Finite-size gap criteria for a 4-state chain with a matrix-product ground state

On an infinite chain with the states |0⟩, |1⟩, |2⟩, |3⟩, Ω has amplitudes ⋯A(s₁)A(s₂)⋯, where
A(0) = [[1,1], [1,1]]
A(1) = [[1,2], [0,0]]
A(2) = [[0,1], [0,0]]
A(3) = [[1,0], [0,1]]
In H = Σhᵢ, each h projects 2 adjacent sites on the kernel of their density matrix in Ω. Bound the bulk gap Δ.

All bounds are rounded outwards (lower ones down, upper ones up). The percentage width comes from the printed bounds, as does the percentage after “at least”, which is rounded down.

The entries of A(s₁)A(s₂) give the 2-site states that occur in Ω:
(1,1): 2|00⟩ + |01⟩ + |03⟩ + 3|10⟩ + |11⟩ + |13⟩ + |20⟩ + |30⟩ + |31⟩ + |33⟩
(1,2): 2|00⟩ + 2|01⟩ + |02⟩ + |03⟩ + 3|10⟩ + 2|11⟩ + |12⟩ + 2|13⟩ + |20⟩ + |23⟩ + |30⟩ + 2|31⟩ + |32⟩
(2,1): 2|00⟩ + |01⟩ + |03⟩ + |30⟩
(2,2): 2|00⟩ + 2|01⟩ + |02⟩ + |03⟩ + |30⟩ + |33⟩
They span 4 of 16 dimensions. Products of length 1 span all 2×2 matrices and 2 sites have exactly 4 zero-energy states. So on any longer stretch those differ only by their end indices, and Ω is the infinite chain's only one. The range of h is the orthogonal complement, spanned by these vectors:
|21⟩
|22⟩
|03⟩ − |30⟩; |11⟩ − |13⟩; |11⟩ − |31⟩; |12⟩ − |23⟩; |12⟩ − |32⟩; |00⟩ − |03⟩ − |30⟩; |01⟩ − |02⟩ − |03⟩; |11⟩ − |12⟩ − |20⟩; |02⟩ + |10⟩ − |13⟩ − |31⟩ − |33⟩; |02⟩ + |20⟩ − |23⟩ − |32⟩ − |33⟩

H² is H plus anticommutators, and only those of overlapping terms can be negative. Projectors obey {h₁,h₂} ≥ −c(h₁ + h₂), where c² is the largest eigenvalue x < 1 of h₁h₂. Its distinct blocks with such an x above 0:
On the 62 states connected to |000⟩ h₁ and h₂ have ranks 46 and 46; x = 0.531
So c ≤ 0.729: H² ≥ (1 − 2c)H has coefficient −0.458 and fails.

Finite-size criteria. Let εₘ be the least nonzero level of m consecutive terms. Here ε₄ ≥ 0.2354, so for weights wⱼ the translates of (Σwⱼhⱼ)² sum to at least ε₄(Σwⱼ)²H/4, by Cauchy–Schwarz. That sum counts the products of terms n apart with weight qₙ = Σwⱼwⱼ₊ₙ. Compared with q₁H², it lacks only products of commuting terms, which are ≥ 0, and h² = h bounds its excess.
Knabe's flat weights: w = (1, 1, 1, 1), q = (4, 3, 2, 1), so 3H² + H ≥ (4²/4)·0.2354H, which is empty unless ε₄ > 1/4.
Gosset and Mozgunov's j(m + 1 − j): w = (2, 3, 3, 2), q = (26, 21, 12, 4), so 21H² + 5H ≥ (10²/4)·0.2354H, and Δ ≥ 0.0421.

The transfer map E(X) = ΣA(s)XA(s)ᵀ is [[3,3,3,6], [1,2,1,1], [1,1,2,1], [1,1,1,2]] on X₁₁,X₁₂,X₂₁,X₂₂. From x(x − 1)²(x − 7) = 0 its top eigenvalue is λ = 7, with left eigenvector L = [[6,7], [7,10]] and right R = [[3,1], [1,1]]. The next in modulus is 1, so the correlation length is 0.514.

One site has density matrix [[180,104,26,86], [104,66,18,51], [26,18,6,13], [86,51,13,42]]/294. A single mode Σₓe^(ikx)(Oₓ − ⟨O⟩)Ω is orthogonal to Ω, so Δ is at most its energy f/S, where f and S are the Fourier sums over all x of ⟨O₀†HOₓ⟩ and of the connected Cₓ = ⟨O₀†Oₓ⟩. Cₓ and S come from unrounded values. The 9 best distinct bounds from the |s⟩⟨t|, with k the best multiple of π/2 or π/3 for each O:
O | ⟨O⟩ | C₀, C₁, C₂ | f | k | S | Δ ≤
|0⟩⟨0| | 30/49 | 570/2401, −60/2401, 0 | 0.2113 − 0.02999 cos k | π | 690/2401 | 0.840
|0⟩⟨1| | 52/147 | 0.0994, 0.0265, 0.00481 | 0.08692 + 0.002343 cos k | 0 | 0.1635 | 0.546
|0⟩⟨2| | 13/147 | 0.0126, 0.00481, 26/21609 | 0.01067 + (2/1603) cos k | 0 | 0.02502 | 0.477
|0⟩⟨3| | 43/147 | 0.0573, 41/21609, 8/21609 | 0.05149 − 0.002517 cos k | 0 | 0.06195 | 0.791
|1⟩⟨0| | 52/147 | 0.487, 0.0265, 0.00481 | 0.4767 + 0.009966 cos k | 0 | 0.5513 | 0.883
|1⟩⟨1| | 11/49 | 418/2401, −44/2401, 0 | 0.162 − 0.0190 cos k | π | 506/2401 | 0.859
|1⟩⟨2| | 3/49 | 40/2401, −9/2401, 0 | 0.01673 − 0.004316 cos k | π | 58/2401 | 0.872
|1⟩⟨3| | 17/98 | 0.113, 19/9604, 1/1372 | 0.1092 + 0.0003722 cos k | 0 | 853/7203 | 0.926
|2⟩⟨3| | 13/294 | 0.141, 83/86436, 23/86436 | 0.2123 − 0.003194 cos k | 0 | 0.1434 | 1.46
Optimizing a plane wave of one tensor B that replaces the A's on 1, 2, 3, 4 sites (12, 48, 192, 768 parameters, 4 s) gives Δ ≤ 0.2215, 0.2183, 0.2183, 0.2183 at k = 0.

The lower bounds from each length follow, except Knabe's, which is never positive. A semidefinite program also finds a γ for which H² − γH splits into positive m-term pieces and positive distant products, so Δ ≥ γ.
m | largest matrix | εₘ ≥ | Gosset–Mozgunov | unknowns in the program | γ | seconds
2 | 62 | 0.2714 | none | 57 | 0.0188 | 0.07
3 | 254 | 0.2463 | none | 1713 | 0.2166 | 5
4 | 1022 | 0.2354 | 0.0421 | – | not run | 1

So 0.2166 ≤ Δ ≤ 0.2183, a width of 0.78% of the upper bound. The level ε₄ exceeds Δ by at least 7.8%.

Multiplying A(0) by t and rebuilding h gives these brackets, from γ on 3 terms and B on 3 sites:
t | correlation length | Δ
1/3 | 0.967 | 0.0779 to 0.209
1/2 | 0.784 | 0.185 to 0.237
1 | 0.514 | 0.216 to 0.219
2 | 0.338 | 0.150 to 0.151
3 | 0.272 | 0.127 to 0.128